Three to six bosons with a Morse potential in one dimension: energy bounds

N bosons move in the one-dimensional continuum at zero total momentum, with H = Σpᵢ²/2m + Σv(rᵢⱼ) and
v(r) = 4 exp(−2r) − 3 exp(−r).
Units are ħ = m = 1. Bound the ground-state energy E for N = 3 to 6, and decide which clusters are stable.

Bounds and ranges are rounded outwards (lower ends down, upper ends up), with pair levels and h's gap to the continuum rounded down, and ⟨h⟩ and its terms up. Percentages come from the printed numbers, and those after ≤ are rounded up.

Pair bounds. E is at least the number of pairs times the lowest level of h = −a∇² + v. Dropping each pair's overall motion gives a = 1/(N − 1); the Hall–Post identity Σ(pᵢ − pⱼ)² = NΣpᵢ² − (Σpᵢ)² drops nothing and gives a = 2/N. From above, exp(−Σrᵢⱼ²/2Ns) gives each pair ⟨h⟩ = a/4s + ⟨v⟩. Percentages are gaps to the best upper bound, relative to its size.

N = 3. With a = 0.5, E ≥ 3 × (−0.2522) = −0.7566 (11%); with a ≈ 0.6667, E ≥ 3 × (−0.2342) = −0.7026 (3.5%, 0.04 s). At s = 4.26, E ≤ 3 × (0.03913 − 0.25097) = −0.63552; a function of Σrᵢⱼ² reaches −0.65946.

N = 4. With a ≈ 0.3333, E ≥ 6 × (−0.2781) = −1.6686 (18%); with a = 0.5, E ≥ 6 × (−0.2522) = −1.5132 (6.6%, 0.04 s). At s = 3.81, E ≤ 6 × (0.03281 − 0.25499) = −1.33308; a function of Σrᵢⱼ² reaches −1.36513.

N = 5. With a = 0.25, E ≥ 10 × (−0.298) = −2.980 (23%); with a = 0.4, E ≥ 10 × (−0.267) = −2.670 (9.8%, 0.05 s). At s = 3.54, E ≤ 10 × (0.02825 − 0.25723) = −2.28980; a function of Σrᵢⱼ² reaches −2.33076.

N = 6. With a = 0.2, E ≥ 15 × (−0.313) = −4.695 (26%); with a ≈ 0.3333, E ≥ 15 × (−0.279) = −4.185 (13%, 0.03 s). At s = 3.36, E ≤ 15 × (0.02481 − 0.25862) = −3.50715; a function of Σrᵢⱼ² reaches −3.55844.

Upper bounds from sums of K Gaussians exp(−Σcᵢⱼrᵢⱼ²), symmetrized as needed:
system | K | E ≤ | gap to the best lower bound | time
N = 3 | 1 | −0.6355 | 9.9% | 0.02 s
N = 3 | 4 | −0.6781 | 3.6% | 0.2 s
N = 3 | 12 | −0.6790 | 3.5% | 0.9 s
N = 3 | 32 | −0.6790 | 3.5% | 3.9 s
N = 4 | 1 | −1.333 | 13% | 0.02 s
N = 4 | 4 | −1.417 | 6.8% | 0.6 s
N = 4 | 10 | −1.419 | 6.6% | 3.8 s
N = 4 | 24 | −1.419 | 6.6% | 18 s
N = 5 | 1 | −2.289 | 16% | 0.07 s
N = 5 | 2 | −2.423 | 10% | 1.1 s
N = 5 | 6 | −2.431 | 9.8% | 13 s
N = 5 | 14 | −2.431 | 9.8% | 58 s
N = 6 | 1 | −3.507 | 18% | 0.4 s
N = 6 | 2 | −3.701 | 13% | 10 s
N = 6 | 4 | −3.715 | 13% | 63 s
N = 6 | 7 | −3.716 | 13% | 158 s
Temple's inequality is not used, as it needs ⟨H²⟩, which for this potential and these states was not available in closed form.

Uncertified moments, in h's lowest level / in the last trial state:
N | ⟨T⟩ | rms r | R: probability of r < R
3 | 0.1875 / 0.1623 | 1.984 / 2.009 | 0.36: 0.100 / 0.114; 1.4: 0.484 / 0.491; 3.7: 0.947 / 0.941
4 | 0.3778 / 0.2815 | 1.840 / 1.892 | 0.37: 0.099 / 0.126; 1.4: 0.504 / 0.516; 3.4: 0.950 / 0.935
5 | 0.6396 / 0.4141 | 1.749 / 1.822 | 0.39: 0.100 / 0.140; 1.4: 0.518 / 0.534; 3.2: 0.951 / 0.928
6 | 0.9773 / 0.5562 | 1.686 / 1.774 | 0.41: 0.100 / 0.153; 1.3: 0.481 / 0.510; 3: 0.948 / 0.915
Dividing ⟨h⟩'s excess by h's even-parity gap bounds the chance that a pair is outside that level: (−0.22633 + 0.2342)/0.2341 ≤ 3.4% for N = 3, (−0.23650 + 0.2522)/0.2521 ≤ 6.3% for N = 4, (−0.2431 + 0.267)/0.266 ≤ 9.0% for N = 5 and (−0.2477 + 0.279)/0.278 ≤ 12% for N = 6.

Results. Two particles have energy in [−0.20870, −0.20869]. For N = 3, −0.7026 ≤ E ≤ −0.6790: it is 0.470 to 0.494 below its lowest break-up threshold. For N = 4, −1.5132 ≤ E ≤ −1.419: it is 0.71 to 0.84 below its lowest break-up threshold. For N = 5, −2.670 ≤ E ≤ −2.431: it is 0.91 to 1.26 below its lowest break-up threshold. For N = 6, −4.185 ≤ E ≤ −3.716: it is 1.04 to 1.76 below its lowest break-up threshold.